The vorticity at which a superconducting disc nucleates in a uniform field

The linearized Ginzburg–Landau operator H = (−i∇ − A)² acts on the continuum disc r < 1, with ∂ψ/∂r = −2ψ at r = 1. The field is B = 4, plus a line of 2/3 flux quanta at the centre, where ψ vanishes, so A_φ = (2/3)/r + 2r. Which angular factor e^(imφ) has the lowest level E, and what is E?

Bounds are rounded outwards (lower ones down, upper ones up). Gaps come from the printed numbers.

The enclosed flux is Φ = 2/3 + 2r² quanta, and sector m has the potential (m − Φ)²/r². Since 2/3 ≤ Φ ≤ 8/3, any m < 0 or m > 3 has a higher potential everywhere than the nearer of those two, and can't be lowest. Put x = r² and write the radial function as r^|m − 2/3| f(x). For f > 0 obeying the boundary conditions, a sector's lowest level lies within the range of Hf/f (Barta). When its numerator and denominator are expanded in x^j(1 − x)^(n − j), with n the larger degree, Hf/f is a weighted mean of the ratios of their coefficients. Numerical solutions suggest separating the sectors at 5.6.

m = 1: Hf = [−12x f″ − 16f′ − (4 − 12x)f]/3, with f′(1) = −(7/6)f(1).
  f = 18 − 17x + 5x², f′ = −17 + 10x,
  Hf/f = (200 + 4x − 224x² + 60x³)/(54 − 51x + 15x²).
The ratios are 200/54 ≈ 3.70, 604/111 ≈ 5.44, 384/75 ≈ 5.12, 40/18 ≈ 2.22, all below 5.6.

m = 0: Hf = [−12x f″ − 20f′ + (8 + 12x)f]/3, with f′(1) = −(4/3)f(1).
  f = 7 − 4x, f′ = −4,
  Hf/f = (136 + 52x − 48x²)/(21 − 12x).
The ratios are 136/21 ≈ 6.48, 324/30 ≈ 10.80, 140/9 ≈ 15.56, all above 5.6.

m = 2: Hf = [−12x f″ − 28f′ − (16 − 12x)f]/3, with f′(1) = −(5/3)f(1).
  f = 36 − 43x + 20x² − 4x³, f′ = −43 + 40x − 12x²,
  Hf/f = (628 − 480x − 212x² + 304x³ − 48x⁴)/(108 − 129x + 60x² − 12x³).
The ratios are 628/108 ≈ 5.81, 2032/303 ≈ 6.71, 2116/321 ≈ 6.59, 952/153 ≈ 6.22, 192/27 ≈ 7.11, all above 5.6.

m = 3: Hf = [−12x f″ − 40f′ − (28 − 12x)f]/3, with f′(1) = −(13/6)f(1).
  f = 29 − 33x + 10x², f′ = −33 + 20x,
  Hf/f = (508 + 232x − 676x² + 120x³)/(87 − 99x + 30x²).
The ratios are 508/87 ≈ 5.84, 1756/162 ≈ 10.84, 1312/93 ≈ 14.11, 184/18 ≈ 10.22, all above 5.6.

So the ground state has m = 1. Polynomials fitted to flatten Hf/f about the numerical energies, checked exactly, for it and for m = 2, which lies about 2.18 higher:
degree | E ≥ | E ≤ | m = 2 level ≥ | ≤ | E's gap/splitting | seconds
3 | 4.19 | 4.39 | 6.28 | 6.66 | 0.092 | 0.01
4 | 4.296 | 4.311 | 6.471 | 6.503 | 0.0069 | 0.01
6 | 4.304052 | 4.304097 | 6.487093 | 6.487190 | 2.1e-5 | 0.02
8 | 4.304075009 | 4.304075074 | 6.48714150 | 6.48714166 | 3.0e-8 | 0.03

The candidate sectors' lowest levels are about 10.145 (m = 0), 4.304 (m = 1), 6.487 (m = 2) and 10.733 (m = 3).

The lowest sector as B is scaled, with the flux line fixed:
factor | m | lower | upper
0.3 | 1 | 3.6980 | 3.6981
0.55 | 1 | 3.7326 | 3.7327
0.85 | 1 | 4.0446 | 4.0447
1 | 1 | 4.3040 | 4.3041
1.1 | 1 | 4.5126 | 4.5127